5 spin-polarized fermions with Coulomb, linear and harmonic forces in 3D

In the 3D continuum (ħ = 1), 5 spin-polarized fermions have H = Σ pᵢ²/2 + Σ (−1/rᵢⱼ + rᵢⱼ + rᵢⱼ²), with 10 pairs. Bound the lowest energy E at zero total momentum.

Final and intermediate bounds are rounded outwards (lower ones down, upper ones up), with their coefficients rounded in the safe direction. Gaps come from the printed numbers.

1. Hall and Post's identity. At zero total momentum Σ pᵢ² = Σ (pᵢ − pⱼ)²/5, so H is 2/5 of a sum over pairs of h = −∇² − 5/(2r) + 5r/2 + 5r²/2. All 10 pairs are odd in r.

2. A Coulomb envelope. Positive powers of r are convex in 1/r, so they lie above their tangents, and −∇² − g/r ≥ −g²/(2ℓ + 2)² at angular momentum ℓ.
Touching at r = 0.93, h ≥ −∇² + 11.13675 − 8.684035/r ≥ 11.13675 − 8.684035²/16 ≥ 6.423 for odd pairs.
So E ≥ 4·6.423 ≥ 25.69.

3. Local energies. If φu > 0 and Q = r(h − ε)(φu)/φ ≥ 0, then h ≥ ε at that angular momentum, by Barta's inequality. The polynomial u is the series solution of Q = 0, cut off and rounded down.
Odd pairs are lowest at ℓ = 1.
ε = 7.84, φ = r·exp(−1.4r − 0.63r²): Q = −ru″ − (4 − 2.8r − 2.52r²)u′ + (3.1 − 3.5r − 1.028r² + 0.9124r³)u.
Then u = 1 + 0.77r gives Q ≥ 0.02 + 1.04r − 1.79r² + 0.120r³ + 0.702r⁴ ≥ r(r − 0.87)²(1.34 + 0.702r), term by term.
ε = 7.96, φ = r·exp(−1.8r − 0.63r²): Q = −ru″ − (4 − 3.6r − 2.52r²)u′ + (4.7 − 4.9r − 2.036r² + 0.9124r³)u.
Then u = 1 + 1.17r + 0.481r² gives Q ≥ 0.02 + 0.001r + 0.9033r² − 1.403r³ + 0.08819r⁴ + 0.4388r⁵ ≥ r²(r − 0.97)²(0.939 + 0.4388r), term by term.
ε = 7.99, φ = r·exp(−2.1r − 0.63r²): Q = −ru″ − (4 − 4.2r − 2.52r²)u′ + (5.9 − 6.1r − 2.792r² + 0.9124r³)u.
Then u = 1 + 1.47r + 0.874r² + 0.246r³ gives Q ≥ 0.02 + 0.007r + 0.0156r² + 0.4327r³ − 0.7399r⁴ + 0.1106r⁵ + 0.2244r⁶ ≥ r³(r − 0.90)²(0.514 + 0.2244r), term by term.
ε = 8.026, φ = r·exp(−2.4r − 0.63r²): Q = −ru″ − (4 − 4.8r − 2.52r²)u′ + (7.1 − 7.486r − 3.548r² + 0.9124r³)u.
Then u = 1 + 1.775r + 1.363r² + 0.5777r³ + 0.1321r⁴ gives Q ≥ 0.0065r + 0.00085r² + 0.002552r³ + 0.30056r⁴ − 0.46342r⁵ + 0.058402r⁶ + 0.12052r⁷ ≥ r⁴(r − 0.99)²(0.297 + 0.12052r), term by term.
The first polynomial gives E ≥ 4·7.84 = 31.36, and the last E ≥ 4·8.026 ≥ 32.10.

4. A trial state. Fill the unit oscillator's orbitals, labelled by Cartesian quanta: (0,0,0) (1,0,0) (0,1,0) (0,0,1) (2,0,0) for all spins parallel. The pair distribution follows from the form factors ⟨a|e^(ik·r)|b⟩, quoted without e^(−x/2), where x = k²/2. Each mode contributes the Laguerre polynomial Lₙ(y) on the diagonal, and the squared modulus (m!/n!)y^(n−m)[Lₘ^(n−m)(y)]² between m < n quanta, with y half the square of that component of k. The squared form factors between different orbitals average to x/3 for (0,0,0)(1,0,0), (0,0,0)(0,1,0), (0,0,0)(0,0,1); x²/10 for (0,0,0)(2,0,0); x²/15 for (1,0,0)(0,1,0), (1,0,0)(0,0,1), (0,1,0)(0,0,1); 2x/3 − 0.4x² + x³/14 for (1,0,0)(2,0,0); x³/70 for (0,1,0)(2,0,0), (0,0,1)(2,0,0).
Averaged over directions, the square of the diagonal form factors' sum is 25 − 50x/3 + 62x²/15 − 17x³/35 + x⁴/36.
Exchange removes the sum of all squared moduli, 5 + 1.4x² − 3x³/35 + x⁴/36.
Halving the rest, Σ⟨e^(ik·rᵢⱼ)⟩ = (10 − 25x/3 + 41x²/30 − x³/5)e^(−x). By Fourier transformation, xʲe^(−x) adds to ⟨rˢ⟩ the Gaussian's value times (−s/2)(1 − s/2)…(j − 1 − s/2).
In Σ⟨1/rᵢⱼ⟩ the powers of x count as 1, 1/2, 3/4, 15/8 times √(2/π), which gives (10 − 25/6 + 1.025 − 3/8)·√(2/π) ≥ 5.1729.
In Σ⟨rᵢⱼ⟩ the powers of x count as 1, −1/2, −1/4, −3/8 times 2√(2/π), which gives (10 + 25/6 − 41/120 + 0.075)·2√(2/π) ≤ 22.182.
In Σ⟨rᵢⱼ²⟩ the powers of x count as 1, −1, 0, 0 times 3, which gives (10 + 25/3)·3 = 55.
No particle can lose a quantum, so the centre of mass is in its ground state, and the relative motion has the oscillator energy 5 + 6 = 11, half of it kinetic.

5. The upper bound. Stretching that state by t gives ⟨H⟩ ≤ 11/(2t²) − 5.1729/t + 22.182t + 55t². At t = 0.48, E ≤ 36.42.

Result: 32.10 ≤ E ≤ 36.42. Relative to the trial state's kinetic energy, (11/2)/0.48² ≈ 23.9, the gaps are 44.9% (Coulomb envelope), 21.2% (first polynomial) and 18.1% (last polynomial). The pair's numerical solution, which guided each ε, would give 32.19 (uncertified).